Lowest level of a polyomino of 19 squares with repulsive walls

· · · · A B C ·
· · · D E F G ·
H I J K L M N O
P Q · R S · · ·

In the union of these 19 unit squares, a particle has the energy ∫|∇ψ|² + ∮αψ², so that ∂ψ/∂n + αψ = 0 on the boundary. Here α = 3 on every wall. Bound the lowest eigenvalue λ, in the continuum. Also bound s = ∫ψ² over the walls with α = 3, for the normalized ground state.

Bounds are rounded outwards (lower ones down, upper ones up). Gaps and the bounds on s come from the printed numbers.

A constant ψ gives λ ≤ (3×26)/19 = 78/19. Along a straight run of squares, the energy per unit probability is at least the lowest level of an interval with the same length and end coefficients.

direction | runs | length | α at the ends | level ≥
along x | ABC | 3 | 3, 3 | 0.741
along x | DEFG | 4 | 3, 3 | 0.455
along x | HIJKLMNO | 8 | 3, 3 | 0.131
along x | PQ, RS | 2 | 3, 3 | 1.421
along y | AELS | 4 | 3, 3 | 0.455
along y | BFM, CGN, DKR | 3 | 3, 3 | 0.741
along y | HP, IQ | 2 | 3, 3 | 1.421
along y | J, O | 1 | 3, 3 | 3.906

No square's two runs are cheaper than L's, so slicing gives λ ≥ 0.586.

From above, try a piecewise bilinear ψ with these corner values:

 ·  ·  ·  ·  1  5  4  1  ·
 ·  ·  ·  1  7 17 15  4  ·
 0  0  0  4 15 19 15  4  0
 0  0  0  4 11  7  4  2  0
 0  0  0  1  3  1  ·  ·  ·

Summed over A to S, ∫|∇ψ|² = (816 + 808 + 652 + 640 + 480 + 64 + 726 + 0 + 0 + 96 + 526 + 448 + 868 + 588 + 64 + 0 + 0 + 328 + 352)/6 = 3728/3 and ∫ψ² = (2424 + 4186 + 1606 + 1954 + 7800 + 9832 + 3612 + 0 + 0 + 192 + 2860 + 6292 + 4990 + 1680 + 112 + 0 + 0 + 970 + 1264)/36 = 24887/18. The integral of ψ² is 198 where α = 3. So λ ≤ 33060/24887 ≤ 1.329.

Hersch's method gives each shared edge its own number p, and adds p∫ψ² over that edge to the energy on one side and −p∫ψ² on the other, which changes nothing in total. Each square then separates into intervals with these Robin coefficients at their ends (α at walls), and λ is at least the lowest square's level. The table gives each interval's two coefficients and its ground state, with rounded constants and coordinates measured within the square, and adds up the exact levels, each rounded down.

square | x ends: ground state | y ends: ground state | level ≥
A | (3, −0.17): sin(1.07x + 0.34) | (−0.73, 3): sin(0.213(1−y) + 0.071) | 1.146 + 0.045 = 1.191
B | (0.17, 0.5): cos(0.783x − 0.21) | (−0.48, 3): sin(0.759(1−y) + 0.25) | 0.612 + 0.576 = 1.188
C | (−0.5, 3): sin(0.732(1−x) + 0.24) | (−0.44, 3): sin(0.809(1−y) + 0.26) | 0.536 + 0.655 = 1.191
D | (3, −0.73): sin(0.213x + 0.071) | (−0.17, 3): sin(1.07(1−y) + 0.34) | 0.045 + 1.146 = 1.191
E | (0.73, −0.07): cos(0.704x − 0.80) | (0.09, 0.73): cos(0.830y − 0.11) | 0.495 + 0.688 = 1.183
F | (0.07, 0.51): cos(0.716x − 0.097) | (0.24, 0.48): cos(0.817y − 0.29) | 0.512 + 0.667 = 1.179
G | (−0.51, 3): sin(0.718(1−x) + 0.24) | (0.27, 0.44): cos(0.815y − 0.32) | 0.516 + 0.664 = 1.180
H | (3, −0.84): sinh(0.459x + 0.15) | (−0.02, 3): sin(1.18(1−y) + 0.37) | −0.211 + 1.390 = 1.179
I | (0.84, −1.25): cosh(1.29x + 0.78) | (1.25, 3): sin(1.69(1−y) + 0.51) | −1.666 + 2.866 = 1.200
J | (1.25, −1.63): cosh(1.65x + 0.99) | (3, 3): sin(1.98y + 0.58) | −2.712 + 3.906 = 1.194
K | (1.63, −0.37): sin(0.677x + 0.39) | (0.66, 0.17): cos(0.854y − 0.66) | 0.458 + 0.729 = 1.187
L | (0.37, 0.22): cos(0.747x − 0.46) | (1, −0.09): cos(0.789y − 0.90) | 0.557 + 0.622 = 1.179
M | (−0.22, 0.51): cos(0.402x + 0.50) | (3, −0.24): sin(1.01y + 0.33) | 0.161 + 1.025 = 1.186
N | (−0.51, 1.68): sin(0.474(1−x) + 0.27) | (3, −0.27): sin(0.986y + 0.32) | 0.224 + 0.972 = 1.196
O | (−1.68, 3): sinh(1.64(1−x) + 0.62) | (3, 3): sin(1.98y + 0.58) | −2.702 + 3.906 = 1.204
P | (3, −0.86): sinh(0.509x + 0.17) | (3, 0.02): sin(1.21y + 0.38) | −0.259 + 1.452 = 1.193
Q | (0.86, 3): sin(1.58(1−x) + 0.49) | (3, −1.25): sinh(1.14y + 0.40) | 2.505 − 1.301 = 1.204
R | (3, −0.26): sin(0.995x + 0.32) | (3, −0.66): sin(0.448y + 0.15) | 0.989 + 0.201 = 1.190
S | (0.26, 3): sin(1.34(1−x) + 0.42) | (3, −1): sinh(0.781y + 0.27) | 1.800 − 0.610 = 1.190

Hence λ ≥ 1.179, set by F, H and L. Subdividing tightens this. Each row below uses the optimal p on its grid for the lower bound, and Rayleigh–Ritz with piecewise biquadratic functions for the upper one. Graded parts grow as 1:3:5:… from both ends.

parts per side | numbers p | functions | lower | upper | gap/upper | time
1 | 25 | 103 | 1.185 | 1.214 | 2.4% | 10 ms
2 equal | 126 | 357 | 1.200 | 1.212 | 0.99% | 30 ms
4 graded | 556 | 1321 | 1.2072 | 1.2104 | 0.26% | 70 ms
8 graded | 2328 | 5073 | 1.20947 | 1.21031 | 0.069% | 0.3 s
16 graded | 9520 | 19873 | 1.21008 | 1.21031 | 0.019% | 1.3 s

If α = 3 is changed to β, the old ground state shows that the new level is at most 1.21031 + (β − 3)s.

β | lower | upper | hence
1.5 | 0.92733 | 0.92750 | s ≤ 0.189
2.7 | 1.1701 | 1.1705 | s ≤ 0.135
3.3 | 1.2445 | 1.2450 | s ≥ 0.113
4.5 | 1.3478 | 1.3485 | s ≥ 0.0916

The best biquadratic trial state has s = 0.124, with 23.9% along the bottom of MNO, 19.4% along the top of ABC, 13.2% along the right of CG, 8.8% along the left of A and 34.7% along the other twelve.